Critical couplings of the finite-range well (1 − 3r²)², from Birman–Schwinger traces

In the continuum in three dimensions, H = −∇² − g v(r) (ħ = 1, mass ½), with v(r) = (1 − 3r²)² for r < 1 and v = 0 beyond. Bound states with ℓ = 0 appear at couplings g₁ < g₂ < …. Bound the first two from the sums Tₙ = Σⱼ gⱼ⁻ⁿ, then repeat for ℓ = 1 and for ℓ = 2.

Bounds are rounded outwards (lower ones down, upper ones up). Percentages come from the printed numbers.

At zero energy the radial function is f, with f″ + 2f′/r = −g v f and f(0) = 1. It joins 1/r at r = 1 when the Jost function D(g) = f(1) + f′(1) vanishes. In f = Σ(−g)ⁿfₙ, with f₀ = 1, the step from v fₙ to fₙ₊₁ turns r^p into r^(p+2)/((p + 2)(p + 3)). With D = Σ(−g)ⁿdₙ, so that dₙ₊₁ = ∫₀¹ r v fₙ dr:

v f₀ = 1 − 6r² + 9r⁴
f₁ = r²/6 − 3r⁴/10 + 3r⁶/14
d₁ = 1/2 − 3/2 + 3/2 = 1/2 = 0.5
v f₁ = r²/6 − 13r⁴/10 + 123r⁶/35 − 279r⁸/70 + 27r¹⁰/14
f₂ = r⁴/120 − 13r⁶/420 + 41r⁸/840 − 279r¹⁰/7700 + 9r¹²/728
d₂ = 1/24 − 13/60 + 123/280 − 279/700 + 9/56 = 37/1400 ≈ 0.02642857
v f₂ = r⁴/120 − 17r⁶/210 + 13r⁸/42 − 4679r¹⁰/7700 + 16743r¹²/25025 − 1431r¹⁴/3575 + 81r¹⁶/728
f₃ = r⁶/5040 − 17r⁸/15120 + 13r¹⁰/4620 − 4679r¹²/1201200 + 5581r¹⁴/1751750 − 1431r¹⁶/972400 + 9r¹⁸/27664
d₃ = 13543/25225200 ≈ 0.0005368838
d₄ ≈ 5.770334×10⁻⁶

Decimals are shown rounded, and later steps use unrounded values. D is the determinant Π(1 − g/gⱼ) of a positive kernel, so T₁ = d₁, T₂ = d₁T₁ − 2d₂, and so on by Newton's identities:

T₂ = 1/4 − 37/700 = 69/350 ≈ 0.19714286
T₃ = 69/700 − 37/2800 + 13543/8408400 = 36563/420420 ≈ 0.086967794
T₄ = 36563/840840 − 2553/490000 + 13543/50450400 − 23869243/1034136180000 ≈ 0.038519054

Positivity means Tₙ^(−1/n) < g₁ < Tₙ₋₁/Tₙ. By Bonferroni's inequalities, the first zero of D cut off at order n is a lower bound for odd n and an upper one for even n. A validated node count gives 2.25726567 < g₁ < 2.25726568, and brackets give each printed bound's relative error, from the middle of that interval.

n | Tₙ^(−1/n) | Tₙ₋₁/Tₙ | zero at order n
1 | 2.00 (11%) | none | 2.00 (11%)
2 | 2.2522 (0.22%) | 2.54 (13%) | 2.274 (0.74%)
3 | 2.25708 (0.0082%) | 2.2669 (0.43%) | 2.25688 (0.017%)
4 | 2.2572574 (0.00037%) | 2.25779 (0.023%) | 2.2572715 (0.00026%)

Four traces also define a 2×2 Ritz problem, (T₁ − gT₂)(T₃ − gT₄) = (T₂ − gT₃)², or g² − 69.64800g + 152.1323 = 0. Its roots G₁ ≈ 2.257472 and G₂ ≈ 67.391 give g₁ ≤ 2.25748, 2.4 times closer than T₃/T₄, and g₂ ≤ 67.4. Taking G₂⁻⁴ ≈ 4.85×10⁻⁸ out of T₄ raises that trace's bound from 2.2572574 to g₁ ≥ 2.2572581, which removes 8.5% of its error. Taking G₁⁻² ≈ 0.19623 out of T₂ gives g₂ ≥ 33.0, which is 10% below the node count's g₂ ≈ 36.715.

For ℓ = 1, the divisor is (p + 2)(p + 5) and D = f(1) + f′(1)/3:
v f₀ = 1 − 6r² + 9r⁴
f₁ = r²/10 − 3r⁴/14 + r⁶/6
d₁ = 1/6 − 1/2 + 1/2 = 1/6 ≈ 0.1666667
v f₁ = r²/10 − 57r⁴/70 + 247r⁶/105 − 41r⁸/14 + 3r¹⁰/2
f₂ = r⁴/280 − 19r⁶/1260 + 247r⁸/9240 − 41r¹⁰/1820 + r¹²/120
d₂ = 1/120 − 19/420 + 247/2520 − 41/420 + 1/24 = 13/2520 ≈ 0.005158730
v f₂ = r⁴/280 − 23r⁶/630 + 23r⁸/154 − 6379r¹⁰/20020 + 5767r¹²/15015 − 23r¹⁴/91 + 3r¹⁶/40
f₃ = r⁶/15120 − 23r⁸/55440 + 23r¹⁰/20020 − 6379r¹²/3603600 + 5767r¹⁴/3573570 − 23r¹⁶/27664 + r¹⁸/5040
d₃ = 1103/15135120 ≈ 0.00007287686
d₄ = 6353/10666131840
T₂ = 1/36 − 13/1260 = 11/630 ≈ 0.01746032
T₃ = 11/3780 − 13/15120 + 1103/5045040 = 1717/756756 ≈ 0.002268895
T₄ = 1717/4540536 − 143/1587600 + 1103/90810720 − 6353/2666532960 ≈ 0.0002978398
Then g² − 190.9693g + 1396.150 = 0, so 7.61210 ≤ g₁ ≤ 7.6145 and, from T₂, 68.5 ≤ g₂ ≤ 183.4.

For ℓ = 2, the divisor is (p + 2)(p + 7) and D = f(1) + f′(1)/5:
v f₀ = 1 − 6r² + 9r⁴
f₁ = r²/14 − r⁴/6 + 3r⁶/22
d₁ = 1/10 − 3/10 + 3/10 = 1/10 = 0.1
v f₁ = r²/14 − 25r⁴/42 + 137r⁶/77 − 51r⁸/22 + 27r¹⁰/22
f₂ = r⁴/504 − 25r⁶/2772 + 137r⁸/8008 − 17r¹⁰/1100 + 9r¹²/1496
d₂ = 1/280 − 5/252 + 137/3080 − 51/1100 + 9/440 = 29/12600 ≈ 0.002301587
d₃ = 163333/6432426000, d₄ ≈ 1.682579×10⁻⁷
T₂ = 1/100 − 29/6300 = 17/3150 ≈ 0.005396825
T₃ = 17/31500 − 29/126000 + 163333/2144142000 = 206749/536035500 ≈ 0.0003857002
T₄ ≈ 0.00003857002 − 0.00001242126 + 2.539213×10⁻⁶ − 6.730314×10⁻⁷ ≈ 0.00002801494
Then g² − 296.6271g + 3891.220 = 0, so 13.74526 ≤ g₁ ≤ 13.757 and, from T₂, 94 ≤ g₂ ≤ 283.

In these two cases node counts give g₁ ≈ 7.61221 and 13.74587, and g₂ ≈ 92.300 and 121.58, so g₂/g₁ goes from 16.3 to 12.1 and 8.84. Bargmann's 1/T₁ now falls short of g₁ by 21% and 27%, and T₂^(−1/2) by 0.58% and 0.97%. Since 13.757 < 33.0, the first ℓ = 2 level binds before the second ℓ = 0 level.